Two spinless fermions in a triple well, in one dimension

Two spinless fermions (ħ = m = 1) move in the continuum on the whole line, in the potential v(x) = −4/cosh²((x + 2.5)/0.75) − 5/cosh²(x/0.75) − 4.5/cosh²((x − 2.5)/0.75). They have the Rydberg-dressed repulsion w(r) = 1/[1 + (r/2)⁶]. E is the lowest level, and E′ the second level.

Bounds, including those on v and orbital energies, are rounded outwards (lower ones down, upper ones up). Tabulated gaps come from the printed numbers.

Cutting the line at ±7 with Neumann conditions can only lower E, and v ≥ −0.001 outside. With one or two particles out there, their repulsion dropped and the rest bounded as below, the energy is at least −3.388 − 0.001 = −3.389 or −2 × 0.001 = −0.002. So a lower bound for |x| < 7 holds on the whole line, up to −3.389.

Inside the cuts, orbitals 1 to 6 have energies of at least −3.388, −2.944, −2.563, −1.098, −0.564, −0.153. Dropping w gives E ≥ −3.388 − 2.944 = −6.332.

A preliminary trial state gives E ≤ −6.04. Bazley's inequality w ≥ P[P(w + c)⁻¹P]⁻¹P − c holds for any projection P and shift c > 0. If P keeps the orbital products with energy under the cutoff −6.04 + c, all others stay at or above −6.04, and a finite matrix gives the bound. For the orbitals (1,2) alone, ⟨w⟩ ≈ 0.335 − 0.026 ≈ 0.309 would become 1/1.355 − 0.5 ≈ 0.238 at c = 0.5. The cutoff −5.54 keeps (1,2) and (1,3), where 1/(w + 0.5) ≈ [[1.355, 0.004], [0.004, 1.361]]. From unrounded entries and orbital energies, H becomes [[−6.093, −0.002], [−0.002, −5.715]], which gives −6.094. The best trial state's main configurations in the first eight orbitals have these uncertified weights.
orbitals | energy | in that matrix's lowest state | in the best trial state
(1,2) | −3.388 − 2.944 = −6.332 | 1.0000 | 0.9866
(2,4) | −2.944 − 1.098 = −4.042 | left out | 0.0043
(2,3) | −2.944 − 2.563 = −5.507 | left out | 0.0038
(1,4) | −3.388 − 1.098 = −4.486 | left out | 0.0022
(1,5) | −3.388 − 0.564 = −3.952 | left out | 0.0020
(1,6) | −3.388 − 0.153 = −3.541 | left out | 0.0003
(2,6) | −2.944 − 0.153 = −3.097 | left out | 0.0003
all others | – | under 0.0005 | 0.0005

Rayleigh–Ritz with walls at ±7 gives upper bounds, and gaps are relative to w's effect, 0.283.
c | cutoff | Neumann states | lower | upper | gap | time
0.5 | −5.54 | 2 | −6.094 | −6.021 | 26% | 60 ms
2 | −4.04 | 5 | −6.053 | −6.039 | 4.9% | 60 ms
3 | −3.04 | 13 | −6.0502 | −6.0474 | 0.99% | 60 ms
5 | −1.04 | 32 | −6.04945 | −6.04878 | 0.24% | 70 ms
10 | 3.96 | 108 | −6.049236 | −6.049154 | 0.029% | 0.11 s
30 | 23.96 | 422 | −6.0492222 | −6.0492196 | 0.00092% | 0.38 s
So −6.0492222 ≤ E ≤ −6.0492196. Even without w, the enclosures of the orbital energies would leave a gap of 1.7×10⁻⁶. Removing one particle leaves one particle in [−3.38782, −3.38780], costing 2.6613996 to 2.6614222.

The same method encloses the other states.
state | bound without w (inside the cuts) | main orbitals and weight | lower | upper | minus E
second level | −5.951 | (1,3), 94% | −5.6789487 | −5.6789460 | [0.3702709, 0.3702762]
third level | −5.507 | (2,3), 95% | −5.474150 | −5.474135 | [0.5750696, 0.5750872]

Other repulsions give:
w | E | E′ − E
0.1/[1 + (r/2)⁶] | [−6.30042, −6.30041] | [0.38074, 0.38076]
0.25/[1 + (r/2)⁶] | [−6.25555, −6.25554] | [0.38033, 0.38036]
0.5/[1 + (r/2)⁶] | [−6.18353, −6.18352] | [0.37876, 0.37878]
1.5/[1 + (r/2)⁶] | [−5.92700, −5.92699] | [0.34510, 0.34512]